Zero-range trimers of two identical ²³Na bosons and one ⁵²Cr atom

Two identical ²³Na bosons and one ⁵²Cr atom are at rest in the continuum, with orbital angular momentum L = 0. Units are such that ħ²/2m = 1 and 23/52. The ²³Na–⁵²Cr and ²³Na–²³Na pairs have zero-range s-wave forces, which act only while the third particle's wave number q is below Λ = 1. The scattering length is a₁ = −50, −100, −1000, ∞, 1000, 300 or 10 for the first, with a₂ = 30. Enclose the trimers' energies E = −B.

Bounds and ranges are rounded outwards (lower ends down, upper ends up), with λ and each entry of Schur's maximum rounded up. Percentage excesses come from the printed bounds.

Counting levels. Below the dimer threshold, the number of levels under −B equals the number of eigenvalues above 1 of the Skorniakov–Ter-Martirosian kernel K(q, q′) on 0 < q < Λ (Birman–Schwinger). With k = ħ²/2m, a pair ij and its spectator l have kinetic energy κp² + νq², where κ = kᵢ + kⱼ and ν = kₗ + kᵢkⱼ/κ, and d(q) is the pair's inverse scattering amplitude. Passing a particle k from a pair κ to a pair κ′ contributes w/(π sin φ) times the Legendre function Q₀(z) = artanh(1/z), where sin φ = k/√(κκ′) and w counts the exchanges:
²³Na–⁵²Cr has κ = 75/52 and ν = 98/75, so d₁(q) = √(0.9060q² + (52/75)B) − 1/a₁;
²³Na–²³Na has κ = 2 and ν = 49/52, so d₂(q) = √((49/104)q² + (1/2)B) − 1/a₂;
w = 1 and sin φ ≈ 0.3067 give K₁₁ ≈ 1.038 Q₀[((75/52)q² + (75/52)q′² + B)/((23/26)qq′)]/√(d₁(q) d₁(q′));
w = √2 and sin φ ≈ 0.5888 give K₁₂ ≈ 0.7646 Q₀[(2q² + (75/52)q′² + B)/(2qq′)]/√(d₁(q) d₂(q′)).
K is symmetric, and its other blocks vanish. These decimals are rounded, and everything is calculated from the unrounded κ, ν and sin φ.

Scale invariance. At B = 1/a = 0 and without the cut-off, each block multiplies q^(is − 1/2) by 2w sinh(φs)/[s sin 2φ cosh(πs/2)], with q measured in units of √κ. At s = 0 these form the matrix [1.0678, 1.8708; 1.8708, 0], whose top eigenvalue is at most λ = 2.48. It falls to 1 at s₀ ∈ [1.02989, 1.02990], so when every a is infinite there is an Efimov tower, with energy ratios tending to exp(2π/s₀) ≈ 446.2. Since Q₀ is positive and falls as B grows, Schur's test rules out levels below −B if d(q) ≥ λq√(ν/κ) for all q < Λ. Take a₁ = 300, where the threshold is at B ≈ 0.002222. The worst q is Λ, so B ≤ max of κ(λΛ√(ν/κ) + 1/a)² − νΛ², that is of 6.76 and 5.09.

Sharper tests. A trace of K² or K⁴ below 1 also excludes levels. For two-sided bounds, K is interpolated at n Gauss points on each of about 5 panels (more at shallower depths). Analyticity bounds the error in the Hilbert–Schmidt norm by a δ ∝ 3⁻ⁿ, and no eigenvalue moves by more. For the lowest level:
test | B ≥ | B ≤ | its excess over the best lower bound | time
Schur's test | – | 6.76 | 10282% | <0.01 s
tr K² < 1 | – | 0.111 | 70% | 0.05 s
tr K⁴ < 1 | – | 0.0720 | 11% | 0.06 s
n = 7, δ ≈ 0.090 | 0.042 | 0.10 | 54% | 0.08 s
n = 10, δ ≈ 0.0033 | 0.0640 | 0.0662 | 1.7% | 0.08 s
n = 14, δ ≈ 4.1×10⁻⁵ | 0.065102 | 0.065129 | 0.021% | 0.1 s
n = 19, δ ≈ 1.7×10⁻⁷ | 0.06511534 | 0.06511558 | 0.00037% | 0.1 s
At that level K's largest eigenvalues in size are about 1.000, −0.584, 0.186, −0.114 and 0.035; all but the 1 are slack in the traces. The leading eigenvector is 63% ²³Na–⁵²Cr and 37% ²³Na–²³Na. As the depth below threshold shrinks, the three highest eigenvalues rise (uncertified; the trace runs over all, unrounded):
depth | first | second | third | tr K²
6 | 0.0434 | 0.00018 | 9.7×10⁻⁷ | 0.002498
0.6 | 0.3844 | 0.0219 | 0.00146 | 0.1970
0.06 | 1.012 | 0.1914 | 0.0365 | 1.427
0.006 | 1.520 | 0.4933 | 0.1476 | 3.522
0.0006 | 1.827 | 0.7397 | 0.2619 | 5.570
6×10⁻⁶ | 1.999 | 0.8753 | 0.3240 | 7.079
6×10⁻⁸ | 2.018 | 0.8887 | 0.3297 | 7.256

The spectrum, with n = 19 (14 for the last column) and up to five levels. Depths are measured from the threshold.
a₁ | threshold B | depths of the levels | any other is shallower than
−50 | 0.002222 | [0.05499, 0.05500] | 2×10⁻⁷
−100 | 0.002222 | [0.05829, 0.05830] | 2×10⁻⁷
−1000 | 0.002222 | [0.06137, 0.06138] | 2×10⁻⁷
∞ | 0.002222 | [0.06172, 0.06173] | 2×10⁻⁷
1000 | 0.002222 | [0.06207, 0.06208] | 2×10⁻⁷
300 | 0.002222 | [0.06289, 0.06290] | 2×10⁻⁷
10 | 0.01442 | [0.09091, 0.09092] | 1×10⁻⁶